How low can the lattice energy of rigid-ion GdF₃ be, over all crystal structures?

Ions are modelled as classical hard spheres with central point charges: Gd³⁺ of radius 1 Å and F⁻ of radius 1.35 Å. Two ions that don't overlap have the energy Z_i Z_j/r, with r in Å, so the unit is e²/(4πε₀ Å), about 14.4 eV. The radii only define a model, which needn't reproduce a real compound. Bound E₀, the infimum of the Ewald energy per formula unit over all periodic arrangements with the composition GdF₃, at any density and with any cell.

Bounds are rounded outwards (lower ones down, upper ones up). Gaps and the bounds on M come from the printed energy bounds.

Onsager spreads each charge over its ion's surface. By Newton's theorem no pair energy changes, and the total with the self-energies Z²/(2R) is a nonnegative field energy. So E₀ ≥ −(9/1 + 3/1.35)/2 ≈ −(9 + 2.2222)/2 ≥ −5.62. Shells of like sign may overlap, since that only lowers their repulsion. So the cations' shells can grow by δ if the anions' shrink by δ. The best δ solves 9/(1 + δ)² = 3/(1.35 − δ)², and δ = 0.49 gives E₀ ≥ −(9/1.49 + 3/0.86)/2 ≈ −(6.0403 + 3.4884)/2 ≥ −4.765.

The contact distances are Gd–Gd 2, Gd–F 2.35, F–F 2.7, and the radius ratio is 0.74. Each structure type (or its antitype) below has its free parameters tuned within a range and is shrunk until ions touch. Only the nearest shells are listed.
type | F around Gd | touching, to 0.5% | volume (Å³) | E, at most
Y(OH)₃ (c/a = 0.59) | 9 at 2.35, 3 at 3.61 | Gd–F, F–F | 53.6 | −3.954
ReO₃ | 6 at 2.35, 24 at 5.25 | Gd–F | 104 | −3.810
Na₃As (c/a = 1.98) | 3 at 2.35, 2 at 2.68 | Gd–F, F–F | 58.1 | −3.795
Li₃N (c/a = 1.01) | 2 at 2.35, 6 at 2.70 | Gd–F, F–F | 89.0 | −3.627
BiF₃ | 8 at 2.70, 6 at 3.12 | F–F | 60.6 | −3.547
AuCu₃ | 12 at 2.70, 24 at 4.68 | F–F | 55.7 | −3.543
The first is P6₃/m with a = 5.928 and c/a = 0.594, Gd at (1/3, 2/3, 1/4), F at (0.389, 0.301, 1/4).
The Y(OH)₃ type lies 0.811 above the better smearing bound. No shells overlap in it, so all of that is field energy.

More generally, replace each pair energy by a smooth h_ij(r) that is no larger beyond contact. If the matrix of Fourier transforms ĥ_ij(k) is positive semidefinite, the sum of h over all pairs and self-pairs is a sum of squares over k, so E₀ ≥ −[h_GdGd(0) + 3h_FF(0)]/2. A semidefinite program takes h_ij as a Gaussian-smoothed pair energy plus a polynomial in r² times a Gaussian, and interval arithmetic verifies it. Its dual is the relaxed optimum, a set of neighbour shells (uncertified, and counted only above 0.02 neighbours) that no crystal need have. Gaps are relative to the best lattice energy found.
method | F touching Gd | h_GdGd(0), h_FF(0) | lower bound | gap | seconds (per Gaussian width)
ionic radii | – | 9.000, 0.741 | −5.62 | 42% | –
shifted radii | – | 6.040, 1.163 | −4.765 | 21% | –
degree 3 | 10.9 | 4.662, 1.267 | −4.232 | 7.0% | 0.5
degree 7 | 9.96 | 4.748, 1.179 | −4.143 | 4.8% | 1.3
degree 15 | 9.89 | 4.740, 1.177 | −4.136 | 4.6% | 1.5
degree 23 | 9.89 | 4.7390, 1.1774 | −4.136 | 4.6% | 2.7
So −4.136 ≤ E₀ ≤ −3.954.

nearest shells | relaxed optimum | Y(OH)₃ type
Gd around Gd | 13.3 at 4.06, 17.4 at 6.50 | 2 at 3.52, 6 at 3.85
F around Gd | 9.89 at 2.35, 17.9 at 4.06 | 9 at 2.35, 3 at 3.61
F around F | 10.9 at 2.70, 16 at 4.20 | 4 at 2.70, 4 at 2.74
Without the hard cores between like charges, the bound falls to −4.285, and the optimum has F–F pairs at 2.30.

Write E = −3M/2.35, so that M is the Madelung constant at the contact distance. The Y(OH)₃ type has M ≥ 3.097, and no arrangement of these ions has M > 3.240.